Six bosons on Haldane's sphere at 2l = 20 with gate-screened repulsion

N = 6 bosons share the 21 orbitals of one Landau level on a sphere, a finite shell with l = 10. That is the value 2l = 4 N − 4 of Laughlin's ν = 1/4 state. With n_m the number of pairs of angular momentum 2l − m (m even), and Haldane's pseudopotentials V_m as coefficients,
H = 0.6986 n₀ + 0.1575 n₂ + 0.0871 n₄ + 0.06 n₆ + 0.0461 n₈ + 0.0381 n₁₀ + 0.033 n₁₂ + 0.0298 n₁₄ + 0.0277 n₁₆ + 0.0265 n₁₈ + 0.0261 n₂₀.
These are the rounded values for 1/r − 1/√(r² + 16) (in units of e²/εℓ) in the n = 0 Landau level, with r the chord in magnetic lengths ℓ and radius √10. There is no neutralizing background. Bound the ground-state energy E.

Bounds are rounded outwards (lower ones down, upper ones up), and the certificate's constant down. Gaps come from the printed numbers.

The 11 numbers n_m ≥ 0 sum to 15. Spread evenly over the pair states they give 2.753, the mean energy of all 230,230 states. The occupations 100000200000002000001 of the L_z orbitals give E ≤ 1.561. An unrestricted condensate (0.2 s) gives E ≤ 2.185. The best vector in 5,444 occupation states (0.3 s) gives E ≤ 0.880. Gaps to the best upper bound are given as shares of the 1.873 gained below that mean.

Minimizing ⟨H⟩ over mean n_m, under conditions that every state obeys, bounds E from below. The rank-k density multipole has the square G_k = 6 + 2 Σ R_k(m) n_m ≥ 0, where the 6j symbol in R_k(m) = 21(−1)^m{10 10 20−m; 10 10 k} makes it a polynomial in x = (20 − m)(21 − m)/220 − 1: R₁ = x, R₂ = (660 x² + 3 x − 220)/437.
With G₁ alone, the minimum 0.768 has n₆ = 50/9 and n₈ = 85/9, where R₁ ≈ −0.045, −0.291 and G₁ = 0. Dually, with rounded multipliers, every V_m ≥ 0.0625 + 0.0566 R₁, and Σ R_k n_m ≥ −3, so E ≥ 15·0.0625 − 3·0.0566 ≥ 0.767.
With G₁ and G₂ alone, the minimum 0.845 has n₄ ≈ 1.64, n₆ ≈ 10.44 and n₂₀ ≈ 2.91, where R₂ ≈ −0.417, −0.501, 1.000 and G₁ = G₂ = 0. Dually, again with rounded multipliers, every V_m ≥ 0.0801 + 0.0866 R₁ + 0.0325 R₂, so E ≥ 15·0.0801 − 3·0.1191 ≥ 0.844.
With G₁, …, G₈ alone, the minimum 0.846 has n₄ ≈ 1.68, n₆ ≈ 10.39, n₁₈ ≈ 0.438 and n₂₀ ≈ 2.50, where R₇ ≈ −0.261, 0.008, −0.331, −1.000 and G₁ = G₂ = G₇ = 0.
Each row gives the bound, and the multipole that its minimum violates most, both from unrounded n_m.
conditions | E ≥ | gap | worst multipole | time
G_k, k ≤ 1 | 0.768 | 6.0% | G₂ = −6.7 | <1 ms
G_k, k ≤ 2 | 0.845 | 1.9% | G₁₁ = −3.1 | <1 ms
G_k, k ≤ 3 | 0.845 | 1.9% | G₁₁ = −3.1 | <1 ms
G_k, k ≤ 4 | 0.845 | 1.9% | G₁₁ = −3.1 | <1 ms
G_k, k ≤ 5 | 0.845 | 1.9% | G₁₁ = −3.1 | <1 ms
G_k, k ≤ 6 | 0.845 | 1.9% | G₁₁ = −3.1 | <1 ms
G_k, k ≤ 8 | 0.846 | 1.8% | G₁₁ = −2.0 | <1 ms
G_k, k ≤ 10 | 0.846 | 1.8% | G₁₁ = −2.0 | 1 ms
G_k, k ≤ 12 | 0.846 | 1.8% | all ≥ 0 | 2 ms
Onsager's choice, subtracting the potential's own multipole expansion, gives −0.607 (gap 79%).

A rounded certificate for the full linear program subtracts
0.043 G₁ + 0.016 G₂
from H, leaving the constant −0.35400 and pair energies ≥ 0.07992. So E ≥ 15·0.07992 − 0.35400 ≥ 0.844. The best trial state's excess of 0.036 over that sits, by unrounded values, in G₂ (27%), n₈ (19%), n₁₀ (16%), n₁₂ (13%), n₁₄ (10%) and n₁₆ (6%), with the other 9% in smaller terms. The unrounded certificate, which isn't printed, proves the stronger 0.846.

In all, 0.846 ≤ E ≤ 0.880, with the lower bound from the unrounded certificate.

The mean n_m for m ≤ 18 at each optimum, and the structure factor from all the unrounded n_m (uncertified):
m | x | spread evenly | linear program | best trial
0 | 0.91 | 2.66 | 0 | 0.00
2 | 0.55 | 2.40 | 0 | 0.05
4 | 0.24 | 2.14 | 1.73 | 4.82
6 | −0.05 | 1.88 | 10.29 | 3.70
8 | −0.29 | 1.62 | 0 | 1.93
10 | −0.50 | 1.36 | 0 | 1.05
12 | −0.67 | 1.10 | 0 | 0.84
14 | −0.81 | 0.84 | 0 | 0.84
16 | −0.91 | 0.58 | 0 | 0.89
18 | −0.97 | 0.32 | 1.22 | 0.70
G_k/6 for k = 1, …, 12, linear program: 0, 0, 0.08, 3.28, 0.21, 0.71, 0.16, 2.52, 0.65, 0.80, 0, 1.93.
Best trial: 0.00, 0.10, 0.56, 1.81, 1.25, 0.88, 0.69, 0.82, 0.98, 1.19, 1.36, 1.47.

Adding ⟨H⟩ ≤ 0.88 and extremizing each quantity proves that every ground state has ⟨n₀⟩ ≤ 0.07, ⟨n₂⟩ ≤ 0.93, 4.84 ≤ ⟨G₄⟩ ≤ 19.74 and G₁ ≤ 0.744. As L(L + 1) = 110 G₁, its angular momentum is L ≤ 8, out of a possible 60.